Two strictly correlated electrons in a dot of 8 squares

In the continuous plane, the density ρ is constant on unit squares, listed with their lowest corners: A (2,0) 0.25, B (0,1) 0.1, C (1,1) 0.25, D (2,1) 0.5, E (3,1) 0.25, F (1,2) 0.2, G (2,2) 0.25, H (3,2) 0.2. Pairs at distance d repel with w = 1/d. V is the least mean repulsion of any plan, a joint distribution of the 2 positions with density ρ.

Bounds on V are rounded outwards (lower ones down, upper ones up). Gaps come from the printed numbers.

With ∫rρ = (4.8, 3.4) and ∫r²ρ ≈ 19.73, the mean d² of a pair is at most about 2(19.73 − 34.6/2) = 4.86, which would need a fixed centre of mass. As w is falling and convex in d², V ≥ 0.453.

A plan on cell centres becomes a continuous one, with the same distances, when all particles slide together across their cells. This one gives V ≤ 0.583:
probability | cells | d² | repulsion, rounded
0.25 | AG | 4 | 0.500
0.1 | BD | 4 | 0.500
0.25 | CE | 4 | 0.500
0.2 | DF | 2 | 0.707
0.2 | DH | 2 | 0.707

For a lower bound, take any plan and round each coordinate up or down at random, independently and without bias, to a mesh of spacing h. That adds a variance of h²/6 on average, so if w″ ≤ κ the repulsion rises by at most κh²/6 for each pair and axis, or κh²/3 in all. Lowering 1/d to (3c² − d²)/(2c³) for d < c makes κ = 2/c³. Whatever the plan, each cell's weight goes equally to its corners, giving node occupations m. So for any potential u on the nodes, the rounded plan costs at least the mesh bound, Σmu + min(repulsion − Σu), minimized over all their configurations. For h = 1 and c = 2.1, with an optimal u rounded:
y = 0, x = 2, 3: m = 0.0625, 0.0625; u = 0.131, 0.086
y = 1, x = 0, 1, 2, 3, 4: m = 0.025, 0.0875, 0.25, 0.25, 0.0625; u = 0, 0.131, 0.29, 0.245, 0.086
y = 2, x = 0, 1, 2, 3, 4: m = 0.025, 0.1375, 0.3, 0.3, 0.1125; u = 0.017, 0.182, 0.344, 0.299, 0.134
y = 3, x = 1, 2, 3, 4: m = 0.05, 0.1125, 0.1125, 0.05; u = 0.091, 0.185, 0.14, 0.046
Rounded down, Σmu is 0.4409 and the minimum is 0.0172, with particles at (2, 0) and (3, 2).

Finer meshes, with upper bounds from sliding plans across cells of side h (the best of which stands for V in gap/V), give
h | nodes | c | mesh bound | κh²/3, rounded up | V ≥ | V ≤ | gap/V | time
1 | 16 | 2.1 | 0.458 | 0.072 | 0.386 | 0.583 | 39% | 0.02 s
1/2 | 47 | 1.9 | 0.488 | 0.025 | 0.463 | 0.524 | 12% | 0.02 s
1/3 | 94 | 1.9 | 0.493 | 0.011 | 0.482 | 0.514 | 6.3% | 0.04 s
1/4 | 157 | 1.9 | 0.4947 | 0.0061 | 0.4886 | 0.5101 | 4.2% | 0.07 s
1/6 | 331 | 1.9 | 0.4959 | 0.0027 | 0.4932 | 0.5079 | 2.9% | 0.2 s
1/8 | 569 | 1.9 | 0.4964 | 0.0016 | 0.4948 | 0.5071 | 2.4% | 0.7 s

Averages over the finest plan (uncertified):
one electron in | its partner's position | distance
A, around (2.5, 0.5) | (2.4, 2.4) | 1.9
B, around (0.5, 1.5) | (2.7, 1.7) | 2.2
C, around (1.5, 1.5) | (3.4, 1.9) | 2.0
D, around (2.5, 1.5) | (2.2, 2.1) | 2.0
E, around (3.5, 1.5) | (1.6, 1.8) | 2.0
F, around (1.5, 2.5) | (2.9, 1.2) | 2.0
G, around (2.5, 2.5) | (2.4, 0.7) | 1.9
H, around (3.5, 2.5) | (2.0, 1.3) | 1.9